Five strictly correlated electrons in a Gaussian dot

In the continuous plane, five electrons have a density ρ ∝ exp(−r²). Pairs at distance d repel with w = 1/d − 1/√(d² + 4). V is the least mean repulsion of any plan, a joint distribution of the 5 positions with density ρ.

Bounds on V are rounded outwards (lower ones down, upper ones up), and percentages come from the printed numbers unless stated otherwise.

A first bound uses only ∫r²ρ = 5·1 = 5. As Σ_{i<j} d² = 5Σ|r_i|² − |Σr_i|², the mean d² of the 10 pairs is at most (1/2)·5 = 2.5, and since w is falling and convex in d², V is at least 10 times w at that d²: V ≥ 2.40.

Upper bounds. The mean number N(r) within r is 1, 2, … at r = 0.472, 0.715, 0.957, 1.27. Cut ρ into 2000 thin annuli of equal weight, deal them into 400 equally likely configurations, optimize each one's angles and rotate it at random. Placing electrons at N(r) = t, 1 + t, 2 + t, … for 0 < t < 1 gives V ≤ 3.7426, the zigzag t, 2 − t, 2 + t, 4 − t, 4 + t gives 3.6510, and annealing the deal gives 3.6374 (5 s).

Lower bounds. Suppose w ≥ g = u(r) + u(r′) + Σ_{l≤L} K_l(r, r′) cos lθ at all radii and mutual angles θ, where each kernel K_l is positive semidefinite. Summed over all pairs and self-pairs, its term is a sum of squared multipole moments, which average at least those of ρ (zero for l > 0). So V ≥ 4∫ρu + ½∬ρρK₀ − ½Σ∫ρK_l(r, r). A semidefinite program finds g in 18 radial splines, and interval arithmetic checks it everywhere, lowering it slightly where needed. Gaps to the best plan are relative to its repulsion:
L | unknowns | V ≥ | gap | time | g at r = r′ = 0.83
0 | 171 | 2.5322 | 30% | 5 s | 0.218
1 | 342 | 3.4686 | 4.6% | 6 s | 0.405 + 0.246 cos θ
2 | 513 | 3.6324 | 0.14% | 7 s | 0.507 + 0.375 cos θ + 0.086 cos 2θ
3 | 684 | 3.6338 | 0.099% | 7 s | 0.518 + 0.392 cos θ + 0.097 cos 2θ + 0.005 cos 3θ
4 | 855 | no gain | 0.099% | 8 s | 0.518 + 0.392 cos θ + 0.097 cos 2θ + 0.005 cos 3θ
Terms of g under 0.0005 in size are left out.

So 3.6338 ≤ V ≤ 3.6374. What follows is uncertified. In the best plan, multipole fluctuations account for 5% of the unrounded gap (l = 0), 30% (l = 1) and 8% (l = 3). The rest is any other l, w − g on the plan's pairs, and discretization.

The bound's derivative approximates the Kantorovich potential v = δV/δρ; a trap −v would balance the repulsion. The last three columns are averages over the best plan, for an electron at r and for the count within r:
r | N(r) | ρ | v − v(1.8) | outward force | distance to nearest neighbour | count's variance
0.2 | 0.20 | 1.5 | 2.35 | 0.97 | 0.90 | 0.16
0.36 | 0.61 | 1.4 | 2.15 | 1.5 | 0.90 | 0.24
0.49 | 1.07 | 1.3 | 1.92 | 1.9 | 0.93 | 0.06
0.61 | 1.55 | 1.1 | 1.69 | 2.1 | 0.90 | 0.27
0.72 | 2.02 | 0.95 | 1.46 | 2.0 | 0.92 | 0.39
0.83 | 2.49 | 0.80 | 1.25 | 1.9 | 0.96 | 0.36
0.95 | 2.97 | 0.65 | 1.02 | 1.8 | 0.99 | 0.12
1.1 | 3.51 | 0.47 | 0.774 | 1.5 | 1.1 | 0.30
1.2 | 3.82 | 0.38 | 0.626 | 1.4 | 1.1 | 0.34
1.5 | 4.47 | 0.17 | 0.262 | 1.0 | 1.3 | 0.25
1.8 | 4.80 | 0.062 | 0 | 0.74 | 1.5 | 0.16

How closely the rounded series for g follow w at r = r′ = 0.83:
θ | w | L = 1 | L = 2 | L = 4
15° | 4.118 | 0.643 | 0.944 | 0.984
30° | 1.839 | 0.618 | 0.875 | 0.906
45° | 1.098 | 0.579 | 0.772 | 0.792
60° | 0.743 | 0.528 | 0.652 | 0.661
75° | 0.543 | 0.469 | 0.530 | 0.532
90° | 0.421 | 0.405 | 0.421 | 0.421
105° | 0.342 | 0.341 | 0.335 | 0.336
120° | 0.290 | 0.282 | 0.277 | 0.279
150° | 0.234 | 0.192 | 0.225 | 0.227
180° | 0.218 | 0.159 | 0.218 | 0.218

Each program's dual is a relaxed pair distribution. In any plan 5 + 2⟨Σ_{i<j} cos lθ⟩ is a mean square, but these distributions need to keep it nonnegative only for l ≤ L:
l | L = 1 | L = 2 | L = 4 | plan
1 | 0.3 | 0.6 | 0.7 | 0.7
2 | −10 | 0.7 | 0.6 | 0.6
3 | 14 | −1.5 | 0.7 | 1.0
4 | 14 | 18 | 16 | 15
5 | −6 | 1.1 | 0.8 | 2.1
6 | 4 | 6 | 6 | 3

Some of the plan's configurations, as radii and angles from the outermost, with their repulsion before rounding:
1.2 at 0°, 1.0 at 93°, 0.92 at 270°, 0.76 at 181°, 0.14 at 17°: repulsion 3.78
1.4 at 0°, 1.1 at 99°, 0.85 at 273°, 0.65 at 183°, 0.25 at 24°: repulsion 3.71
1.6 at 0°, 1.1 at 104°, 0.80 at 277°, 0.58 at 185°, 0.33 at 28°: repulsion 3.64
1.5 at 0°, 1.3 at 115°, 0.65 at 286°, 0.59 at 190°, 0.39 at 52°: repulsion 3.62
2.1 at 0°, 0.99 at 104°, 0.83 at 277°, 0.49 at 186°, 0.45 at 16°: repulsion 3.45